# Selected configuration interaction with a rigorous bound on everything left out: 6 electrons in 5 orbitals of the molecule NC1=NS1

The molecule CH₂N₂S (SMILES NC1=NS1, with its heavy atoms numbered from the left). Bond lengths in Å: N1–C 1.31; C–N3 1.25. We keep 6 electrons in 5 localized RHF/cc-pVDZ orbitals, and freeze the other 32. Filled in the mean field: 1 = σ(N1–C), 2 = p(N1), 3 = π(C–N3). Empty: 4 = π*(C–N3), 5 = σ*(N1–C). The exchange integrals (pq|pq) listed below are rounded up, to keep the repulsion positive.

H = Σ h_pq E_pq + ½ Σ (pq|rs) (E_pq E_rs − δ_qr E_ps), where E_pq = a†_p↑ a_q↑ + a†_p↓ a_q↓. It is defined by these rounded integrals, in millihartree, with h_pq = h_qp and (pq|rs) = (qp|rs) = (rs|pq). Any others are zero.
h11 = −3632, h22 = −2719, h33 = −2216, h44 = −2153, h55 = −2307, h15 = −114, h23 = −133, h24 = 62, h34 = −242
(11|11) = 812, (11|22) = 573, (11|33) = 335, (11|44) = 470, (11|55) = 732, (22|22) = 606, (22|33) = 261, (22|44) = 369, (22|55) = 552, (33|33) = 554, (33|44) = 476, (33|55) = 353, (44|44) = 515, (44|55) = 484, (55|55) = 719
(12|12) = 63, (13|13) = 8, (14|14) = 24, (15|15) = 166, (23|23) = 10, (24|24) = 63, (25|25) = 30, (34|34) = 125, (35|35) = 9, (45|45) = 36
(11|15) = 39, (11|23) = 33, (11|24) = −27, (11|34) = 103, (22|15) = 107, (22|23) = 9, (22|24) = −97, (22|34) = 62, (33|15) = −61, (33|23) = −10, (33|24) = 66, (33|34) = −69, (44|15) = −64, (44|23) = 15, (44|24) = 46, (44|34) = 30, (55|15) = 28, (55|23) = 29, (55|24) = −27, (55|34) = 103
(12|13) = 13, (12|14) = 10, (12|25) = 24, (12|35) = −12, (12|45) = −34, (13|14) = 12, (13|25) = −4, (13|35) = −8, (13|45) = −15, (14|25) = −16, (14|35) = −12, (14|45) = −22, (15|23) = −15, (15|24) = −76, (15|34) = −26, (23|24) = 8, (23|34) = 32, (24|34) = −1, (25|35) = 4, (25|45) = −1, (35|45) = 16

Proved bounds are rounded outwards, and the gaps between them come from the printed numbers. Means, estimates and other approximate numbers below are rounded one at a time, so a list of them can miss its exact total in the last digit, and one that shows as zero may just be small.

Let E be the lowest energy of 6 electrons with total spin 0. Diagonalizing H among a few configurations gives an upper bound, and second-order perturbation theory estimates what the others add. The aim is to turn that estimate into a lower bound, without using any matrix element between two of the others. Write n1 = E_11, T12 = E_12 + E_21 and so on.

## A cheap bound that depends only on the occupations

Let δn = n − (2, 2, 2, 0, 0), and let X_pq be δn_p for p = q and T_pq for p < q. Let W = ½ Σ (pq|rs) X_pq X_rs, summed over p ≤ q and r ≤ s. Then H − W is a one-electron operator, which is h plus the mean field's Hartree potential, less its Hartree energy and the self-interaction ½ Σ (pr|rq) E_pq:
H − W = −11065 − 728.5 δn1 − 225 δn2 − 269 δn3 + 95.5 δn4 + 487 δn5 + 25.5 T15 − 76.5 T23 − 49 T24 − 48.5 T34
Completing the square on each T in W leaves a screened repulsion between the δn alone. Rounded, with its diagonal lowered until an exact Cholesky factorization shows that W − W′ is a sum of squares, it is
W′ = 287.5 δn1² + 189.5 δn2² + 222.5 δn3² + 235 δn4² + 285.5 δn5² + 403 δn1 δn2 + 431 δn1 δn3 + 447 δn1 δn4 + 552 δn1 δn5 + 404 δn2 δn3 + 414 δn2 δn4 + 413 δn2 δn5 + 447 δn3 δn4 + 444 δn3 δn5 + 468 δn4 δn5
Squaring a_p ± a_q and its adjoint shows that ±T_pq is at most n_p + n_q, at most 4 − n_p − n_q, and so at most 2. Bound each T in H − W by the first of these if the mean field puts fewer than two electrons in p and q, by the second if it puts more, and otherwise by 2. Then H ≥ M, where
M = −11311 − 728.5 δn1 − 148.5 δn2 − 192.5 δn3 + 95.5 δn4 + 487 δn5 + W′

From here on, write the occupations in a row, and measure energies from that of the mean-field determinant 22200, which is −10648. M is −663 there, so it is a poor bound by itself. But it is positive for most occupations, and only six of the 45 ways to occupy the orbitals with this spin have M ≤ 0:
22200: −663, 22110: −364.5, 22020: −45, 21210: −408.5, 21120: −97, 20220: −133

## Completing the square on the coupling

Let P project on some chosen occupations, with all their spin couplings, and Q on the rest. Take an energy L below the M of all the rest, and let D = Q (M − L) Q and C = Q H P. Then
H − L = (D + C)† D⁻¹ (D + C) + Q (H − M) Q + [P (H − L) P − C† D⁻¹ C].
The first two terms are nonnegative, so E ≥ L whenever the small matrix in brackets is. That matrix is second-order perturbation theory, with M in its denominators in place of the true energies. In each round below, the matrix in brackets was checked to be positive in exact arithmetic, and the upper bound, which is the lowest eigenvalue of PHP rounded up, was checked too. We stop if the two bounds differ by less than 1 millihartree plus 12% of the upper bound's size. Start with P as the occupations just listed.

## Round 1

P has six states. The upper bound is −20.3, and the highest L that works is −59.7. The lowest eigenvector x of the matrix in brackets has its main weights of about 0.98 on 22200 and 0.02 on 22020.
For the main occupations outside P, the table shows the length v of the part of Hx that has them, the mean energy H̄ of that part, and how much it lowers the energy of x in perturbation theory and in the bound. The table has up to ten of them, those for which its last column is largest.

| occupations | v | H̄ | M | v²/(H̄ − L) | v²/(M − L) |
| --- | --- | --- | --- | --- | --- |
| 21102 | 7.6 | 1749 | 896 | 0.0 | 0.1 |
| 20202 | 28.0 | 1737 | 856 | 0.4 | 0.9 |
| 12201 | 6.7 | 1437 | 573.5 | 0.0 | 0.1 |
| 12111 | 42.5 | 1825 | 880 | 1.0 | 1.9 |
| 11211 | 145.8 | 1991 | 839 | 10.4 | 23.7 |
| 11121 | 14.2 | 2262 | 1158.5 | 0.1 | 0.2 |
| 10221 | 10.9 | 2799 | 1125.5 | 0.0 | 0.1 |
| 02220 | 19.1 | 2175 | 1287 | 0.2 | 0.3 |
| 02202 | 164.0 | 2609 | 1852 | 10.1 | 14.1 |
| 02022 | 21.4 | 3492 | 2502 | 0.1 | 0.2 |

Summed over everything outside P, with unrounded values, the energy of x is lowered by about 22.4 in perturbation theory and by 41.5 in the bound.
In the table, the difference is largest for 11211 and 02202, so move those into P.

## Round 2

P has nine states. The upper bound is −38.7, and the highest L that works is −43.2. The lowest eigenvector x of the matrix in brackets has its main weights of about 0.97 on 22200 and 0.02 on 22020.

Summed over everything outside P, with unrounded values, the energy of x is lowered by about 2.4 in perturbation theory and by 4.6 in the bound.
The two bounds are now close, so stop here.

## Result

So −10691.2 ≤ E ≤ −10686.7 is proved for this Hamiltonian. The window is 4.5 millihartree wide, against the 38.7 by which the upper bound lies below the mean-field determinant. Diagonalizing in floating point gives E ≈ −10689.0, which isn't part of the proof.

# The same method for one C=C bond and one lone pair of acrylamide with its H6–C1–C2–C3 dihedral at 65°

Acrylamide (C₃H₅NO, SMILES C=CC(N)=O, with its heavy atoms numbered from the left), turned about its C1–C2 bond so that the dihedral H6–C1–C2–C3 is 65° (from 0°). Bond lengths in Å: C1–C2 1.32. We keep 6 electrons in 5 localized RHF/6-31G orbitals, and freeze the other 32. Filled in the mean field: 1 = σ(C1–C2), 2 = p(N), 3 = π(C1–C2). Empty: 4 = π*(C1–C2), 5 = σ*(C1–C2). The exchange integrals (pq|pq) listed below are rounded up, to keep the repulsion positive.

H = Σ h_pq E_pq + ½ Σ (pq|rs) (E_pq E_rs − δ_qr E_ps), where E_pq = a†_p↑ a_q↑ + a†_p↓ a_q↓. It is defined by these rounded integrals, in units of 5 millihartree, with h_pq = h_qp and (pq|rs) = (qp|rs) = (rs|pq). Any others are zero.
h11 = −596, h22 = −361, h33 = −432, h44 = −388, h55 = −332, h13 = −2, h15 = 15, h23 = −3, h24 = 2, h34 = 18, h35 = 1, h45 = −1
(11|11) = 153, (11|22) = 36, (11|33) = 100, (11|44) = 105, (11|55) = 137, (22|22) = 120, (22|33) = 39, (22|44) = 36, (22|55) = 37, (33|33) = 87, (33|44) = 90, (33|55) = 97, (44|44) = 100, (44|55) = 105, (55|55) = 133
(12|12) = 1, (13|13) = 12, (14|14) = 6, (15|15) = 30, (23|23) = 1, (24|24) = 1, (34|34) = 27, (35|35) = 6, (45|45) = 9
(11|23) = −3, (11|24) = −3, (22|13) = 1, (22|15) = −4, (22|23) = 2, (22|24) = 6, (22|34) = −7, (33|15) = −4, (33|23) = −2, (33|24) = −2, (33|34) = −5, (44|15) = 3, (44|23) = −3, (44|24) = −3, (44|34) = 4, (55|15) = −1, (55|23) = −3, (55|24) = −3, (55|34) = −1
(12|13) = −1, (12|45) = −1, (13|14) = 1, (13|35) = −1, (13|45) = 9, (14|35) = 5, (14|45) = 1, (15|23) = −1, (15|24) = −2, (15|34) = 21, (23|34) = −2, (24|34) = −2

Let E be the lowest energy of 6 electrons with total spin 0.

## A cheap bound that depends only on the occupations

Let δn = n − (2, 2, 2, 0, 0), and let X_pq be δn_p for p = q and T_pq for p < q. Let W = ½ Σ (pq|rs) X_pq X_rs, summed over p ≤ q and r ≤ s. Then H − W is a one-electron operator, which is h plus the mean field's Hartree potential, less its Hartree energy and the self-interaction ½ Σ (pr|rq) E_pq:
H − W = −1816 − 119 δn1 − 32.5 δn2 − 46.5 δn3 + 2.5 δn4 + 121 δn5 − 0.5 T15 − 7.5 T23 + 3.5 T24 − 6 T34 + T35 − T45
Completing the square on each T in W leaves a screened repulsion between the δn alone. Rounded, with its diagonal lowered until an exact Cholesky factorization shows that W − W′ is a sum of squares, it is
W′ = 63 δn1² + 37 δn2² + 34.5 δn3² + 39 δn4² + 52.5 δn5² + 66 δn1 δn2 + 80 δn1 δn3 + 82 δn1 δn4 + 111 δn1 δn5 + 61 δn2 δn3 + 64 δn2 δn4 + 67 δn2 δn5 + 73 δn3 δn4 + 76 δn3 δn5 + 82 δn4 δn5
Squaring a_p ± a_q and its adjoint shows that ±T_pq is at most n_p + n_q, at most 4 − n_p − n_q, and so at most 2. Bound each T in H − W by the first of these if the mean field puts fewer than two electrons in p and q, by the second if it puts more, and otherwise by 2. Then H ≥ M, where
M = −1838 − 119 δn1 − 25 δn2 − 39 δn3 + 1.5 δn4 + 120 δn5 + W′

From here on, write the occupations in a row, and measure energies from that of the mean-field determinant 22200, which is −1746. M is −92 there, so it is a poor bound by itself. But it is positive for most occupations, and only five of the 45 ways to occupy the orbitals with this spin have M ≤ 0:
22200: −92, 22110: −51, 22020: −9, 21210: −53.5, 21120: −10.5

## Completing the square on the coupling

In each round below, the matrix in brackets was checked to be positive in exact arithmetic, and the upper bound, which is the lowest eigenvalue of PHP rounded up, was checked too. Start with P as the occupations just listed.

## Round 1

P has five states. The upper bound is −6.19, and the highest L that works is −13.64. The lowest eigenvector x of the matrix in brackets has its main weights of about 0.96 on 22200 and 0.03 on 22020.

| occupations | v | H̄ | M | v²/(H̄ − L) | v²/(M − L) |
| --- | --- | --- | --- | --- | --- |
| 22101 | 1.32 | 169.0 | 78 | 0.01 | 0.02 |
| 22002 | 4.32 | 352.0 | 270 | 0.05 | 0.07 |
| 20220 | 1.61 | 344.0 | 9 | 0.01 | 0.11 |
| 12201 | 2.19 | 281.0 | 151.5 | 0.02 | 0.03 |
| 12111 | 33.07 | 358.9 | 196.5 | 2.94 | 5.20 |
| 11211 | 3.17 | 377.2 | 189 | 0.03 | 0.05 |
| 02220 | 3.65 | 293.0 | 229 | 0.04 | 0.05 |
| 02202 | 29.45 | 514.0 | 404 | 1.64 | 2.08 |
| 02112 | 1.96 | 595.0 | 453 | 0.01 | 0.01 |
| 02022 | 5.24 | 629.0 | 503 | 0.04 | 0.05 |

Summed over everything outside P, with unrounded values, the energy of x is lowered by about 4.78 in perturbation theory and by 7.68 in the bound.
In the table, the difference is largest for 12111, so move that into P.

## Round 2

P has seven states. The upper bound is −9.01, and the highest L that works is −11.42. The lowest eigenvector x of the matrix in brackets has its main weights of about 0.95 on 22200 and 0.04 on 22020.

| occupations | v | H̄ | M | v²/(H̄ − L) | v²/(M − L) |
| --- | --- | --- | --- | --- | --- |
| 22101 | 1.32 | 169.0 | 78 | 0.01 | 0.02 |
| 22002 | 5.48 | 352.0 | 270 | 0.08 | 0.11 |
| 20220 | 1.68 | 344.0 | 9 | 0.01 | 0.14 |
| 12201 | 2.35 | 281.0 | 151.5 | 0.02 | 0.03 |
| 12021 | 1.75 | 399.0 | 242.5 | 0.01 | 0.01 |
| 11211 | 3.69 | 376.3 | 189 | 0.04 | 0.07 |
| 02220 | 4.76 | 293.0 | 229 | 0.07 | 0.09 |
| 02202 | 27.35 | 514.0 | 404 | 1.42 | 1.80 |
| 02112 | 1.36 | 595.0 | 453 | 0.00 | 0.00 |
| 02022 | 9.05 | 629.0 | 503 | 0.13 | 0.16 |

Summed over everything outside P, with unrounded values, the energy of x is lowered by about 1.79 in perturbation theory and by 2.44 in the bound.
In the table, the difference is largest for 20220 and 02202, so move those into P.

## Round 3

P has nine states. The upper bound is −10.43, and the highest L that works is −10.95. The lowest eigenvector x of the matrix in brackets has its main weights of about 0.95 on 22200 and 0.04 on 22020.

Summed over everything outside P, with unrounded values, the energy of x is lowered by about 0.38 in perturbation theory and by 0.52 in the bound.
The two bounds are now close, so stop here.

## Result

So −1756.95 ≤ E ≤ −1756.43 is proved for this Hamiltonian. The window is 0.52 wide (about 2.6 millihartree), against the 10.43 by which the upper bound lies below the mean-field determinant. Diagonalizing in floating point gives E ≈ −1756.81, which isn't part of the proof.

# The same method for 6 electrons in 5 orbitals of the nitrate ion with the three bonds at N each 24° out of plane

The nitrate ion (NO₃⁻, SMILES O=[N+]([O-])[O-], with its heavy atoms numbered from the left), with the three bonds at N each 24° out of plane. Bond lengths in Å: O1–N, N–O3, N–O4 1.23. We keep 6 electrons in 5 delocalized RHF/6-31G* orbitals, named by their main parts, and freeze the other 26. Filled in the mean field: 1 = σ(O1–N), 2 = π(O1–N) + π(N–O4), 3 = π(O1–N) − π(N–O4). Empty: 4 = [sp(O1) + py(N) + sp(O3) + sp(O4)] − σ*(O1–N), 5 = [sp(O1) + py(N) + sp(O3) + sp(O4)] + σ*(O1–N). The exchange integrals (pq|pq) listed below are rounded up, to keep the repulsion positive.

H = Σ h_pq E_pq + ½ Σ (pq|rs) (E_pq E_rs − δ_qr E_ps), where E_pq = a†_p↑ a_q↑ + a†_p↓ a_q↓. It is defined by these rounded integrals, in millihartree, with h_pq = h_qp and (pq|rs) = (qp|rs) = (rs|pq). Any others are zero.
h11 = −3824, h22 = −2692, h33 = −2405, h44 = −2241, h55 = −2329, h12 = 26, h13 = 47, h14 = 88, h15 = −51, h23 = −221, h24 = −64, h25 = 31, h34 = 126, h35 = 53, h45 = 105
(11|11) = 902, (11|22) = 531, (11|33) = 483, (11|44) = 558, (11|55) = 778, (22|22) = 486, (22|33) = 464, (22|44) = 481, (22|55) = 509, (33|33) = 515, (33|44) = 426, (33|55) = 473, (44|44) = 537, (44|55) = 552, (55|55) = 741
(12|12) = 49, (13|13) = 31, (14|14) = 35, (15|15) = 183, (23|23) = 158, (24|24) = 107, (25|25) = 24, (34|34) = 84, (35|35) = 22, (45|45) = 52
(11|12) = 3, (11|13) = −19, (11|14) = −32, (11|15) = 4, (11|23) = 127, (11|24) = 48, (11|25) = −16, (11|34) = −64, (11|35) = −35, (11|45) = −49, (22|13) = −7, (22|14) = 7, (22|15) = −17, (22|23) = 1, (22|24) = 16, (22|25) = −11, (22|34) = 4, (22|35) = −7, (22|45) = −2, (33|12) = −26, (33|13) = −20, (33|14) = −12, (33|15) = 49, (33|23) = −1, (33|24) = −68, (33|25) = −19, (33|34) = −2, (33|35) = 5, (33|45) = −9, (44|12) = 16, (44|13) = 4, (44|14) = 9, (44|15) = −53, (44|23) = 18, (44|24) = 65, (44|25) = 5, (44|34) = −5, (44|35) = −9, (44|45) = 3, (55|12) = −5, (55|13) = −17, (55|14) = −32, (55|15) = 4, (55|23) = 103, (55|24) = 38, (55|25) = 1, (55|34) = −62, (55|35) = −26, (55|45) = −32
(12|13) = 33, (12|14) = 19, (12|15) = −29, (12|23) = −6, (12|24) = 31, (12|25) = 1, (12|34) = 6, (12|35) = 11, (12|45) = −25, (13|14) = 6, (13|15) = −28, (13|23) = −23, (13|24) = 15, (13|25) = 10, (13|34) = 15, (13|35) = 16, (13|45) = −10, (14|15) = −35, (14|23) = −14, (14|24) = 26, (14|25) = −14, (14|34) = 15, (14|35) = −8, (14|45) = −3, (15|23) = 68, (15|24) = −84, (15|25) = −9, (15|34) = −59, (15|35) = 1, (15|45) = −45, (23|24) = −1, (23|25) = 2, (23|34) = −108, (23|35) = −22, (23|45) = −44, (24|25) = 10, (24|34) = 11, (24|35) = −17, (24|45) = 12, (25|34) = −8, (25|35) = 8, (25|45) = 8, (34|35) = 10, (34|45) = 32, (35|45) = −4

Let E be the lowest energy of 6 electrons with total spin 0.

## A cheap bound that depends only on the occupations

Let δn = n − (2, 2, 2, 0, 0), and let X_pq be δn_p for p = q and T_pq for p < q. Let W = ½ Σ (pq|rs) X_pq X_rs, summed over p ≤ q and r ≤ s. Then H − W is a one-electron operator, which is h plus the mean field's Hartree potential, less its Hartree energy and the self-interaction ½ Σ (pr|rq) E_pq:
H − W = −10958 − 592 δn1 − 142 δn2 + 114 δn3 + 281.5 δn4 + 680 δn5 − 18.5 T12 − 30.5 T13 + 25 T14 + 10 T15 + 7 T23 − 72 T24 − 36.5 T25 + 5 T34 − 13.5 T35 + 7 T45
Completing the square on each T in W leaves a screened repulsion between the δn alone. Rounded, with its diagonal lowered until an exact Cholesky factorization shows that W − W′ is a sum of squares, it is
W′ = 261.5 δn1² + 234 δn2² + 228.5 δn3² + 242 δn4² + 265.5 δn5² + 486 δn1 δn2 + 485 δn1 δn3 + 489 δn1 δn4 + 507 δn1 δn5 + 461 δn2 δn3 + 463 δn2 δn4 + 480 δn2 δn5 + 461 δn3 δn4 + 480 δn3 δn5 + 498 δn4 δn5
Squaring a_p ± a_q and its adjoint shows that ±T_pq is at most n_p + n_q, at most 4 − n_p − n_q, and so at most 2. Bound each T in H − W by the first of these if the mean field puts fewer than two electrons in p and q, by the second if it puts more, and otherwise by 2. Then H ≥ M, where
M = −11282 − 543 δn1 − 116.5 δn2 + 151.5 δn3 + 274.5 δn4 + 673 δn5 + W′

From here on, write the occupations in a row, and measure energies from that of the mean-field determinant 22200, which is −10503. M is −779 there, so it is a poor bound by itself. But it is positive for most occupations, and only seven of the 45 ways to occupy the orbitals with this spin have M ≤ 0:
22200: −779, 22110: −646.5, 22101: −243.5, 22020: −495, 22011: −97, 21210: −375, 21120: −221.5

## Completing the square on the coupling

In each round below, the matrix in brackets was checked to be positive in exact arithmetic, and the upper bound, which is the lowest eigenvalue of PHP rounded up, was checked too. Start with P as the occupations just listed.

## Round 1

P has seven states. The upper bound is −9.4, and the highest L that works is −138.4. The lowest eigenvector x of the matrix in brackets has its main weights of about 0.98 on 22200.

| occupations | v | H̄ | M | v²/(H̄ − L) | v²/(M − L) |
| --- | --- | --- | --- | --- | --- |
| 22002 | 21.7 | 1702 | 320 | 0.3 | 1.0 |
| 21111 | 25.7 | 1417 | 178.5 | 0.4 | 2.1 |
| 20220 | 116.1 | 1085 | 55 | 11.0 | 69.7 |
| 12201 | 24.7 | 1524 | 457 | 0.4 | 1.0 |
| 12120 | 23.4 | 1287 | 204.5 | 0.4 | 1.6 |
| 12111 | 131.7 | 1904 | 603.5 | 8.5 | 23.4 |
| 11220 | 33.1 | 1504 | 475 | 0.7 | 1.8 |
| 11211 | 166.7 | 2139 | 876 | 12.2 | 27.4 |
| 02211 | 43.2 | 2425 | 1314 | 0.7 | 1.3 |
| 02202 | 181.4 | 2769 | 1733 | 11.3 | 17.6 |

Summed over everything outside P, with unrounded values, the energy of x is lowered by about 47.4 in perturbation theory and by 150.5 in the bound.
In the table, the difference is largest for 20220, 12111 and 11211, so move those into P.

## Round 2

P has twelve states. The upper bound is −32.9, and the highest L that works is −73.1. The lowest eigenvector x of the matrix in brackets has its main weights of about 0.96 on 22200 and 0.02 on 22020.

| occupations | v | H̄ | M | v²/(H̄ − L) | v²/(M − L) |
| --- | --- | --- | --- | --- | --- |
| 22002 | 16.7 | 1702 | 320 | 0.2 | 0.7 |
| 21111 | 51.8 | 1485 | 178.5 | 1.7 | 10.7 |
| 12210 | 18.4 | 949 | 53 | 0.3 | 2.7 |
| 12120 | 32.1 | 1287 | 204.5 | 0.8 | 3.7 |
| 12021 | 46.8 | 2318 | 769 | 0.9 | 2.6 |
| 11220 | 44.3 | 1504 | 475 | 1.2 | 3.6 |
| 11121 | 44.6 | 2580 | 1043.5 | 0.7 | 1.8 |
| 02220 | 26.5 | 2151 | 914 | 0.3 | 0.7 |
| 02211 | 43.3 | 2425 | 1314 | 0.8 | 1.4 |
| 02202 | 164.0 | 2769 | 1733 | 9.5 | 14.9 |

Summed over everything outside P, with unrounded values, the energy of x is lowered by about 17.8 in perturbation theory and by 45.5 in the bound.
In the table, the difference is largest for 21111, 12210, 12120, 11220 and 02202, so move those into P.

## Round 3

P has 18 states. The upper bound is −45.7, and the highest L that works is −54.8. The lowest eigenvector x of the matrix in brackets has its main weights of about 0.96 on 22200.

| occupations | v | H̄ | M | v²/(H̄ − L) | v²/(M − L) |
| --- | --- | --- | --- | --- | --- |
| 22002 | 16.0 | 1702 | 320 | 0.1 | 0.7 |
| 21201 | 16.5 | 924 | 30 | 0.3 | 3.2 |
| 20202 | 21.9 | 2009 | 878 | 0.2 | 0.5 |
| 12021 | 42.3 | 2318 | 769 | 0.8 | 2.2 |
| 11202 | 13.7 | 2275 | 1296 | 0.1 | 0.1 |
| 11121 | 35.0 | 2577 | 1043.5 | 0.5 | 1.1 |
| 02220 | 25.3 | 2151 | 914 | 0.3 | 0.7 |
| 02211 | 44.3 | 2425 | 1314 | 0.8 | 1.4 |
| 02022 | 32.0 | 3545 | 2073 | 0.3 | 0.5 |
| 00222 | 33.8 | 3834 | 2627 | 0.3 | 0.4 |

Summed over everything outside P, with unrounded values, the energy of x is lowered by about 4.0 in perturbation theory and by 11.7 in the bound.
In the table, the difference is largest for 21201, 12021, 11121 and 02211, so move those into P.

## Round 4

P has 23 states. The upper bound is −47.2, and the highest L that works is −50.8. The lowest eigenvector x of the matrix in brackets has its main weights of about 0.97 on 22200.

Summed over everything outside P, with unrounded values, the energy of x is lowered by about 1.5 in perturbation theory and by 3.6 in the bound.
The two bounds are now close, so stop here.

## Result

So −10553.8 ≤ E ≤ −10550.2 is proved for this Hamiltonian. The window is 3.6 millihartree wide, against the 47.2 by which the upper bound lies below the mean-field determinant. Diagonalizing in floating point gives E ≈ −10551.7, which isn't part of the proof.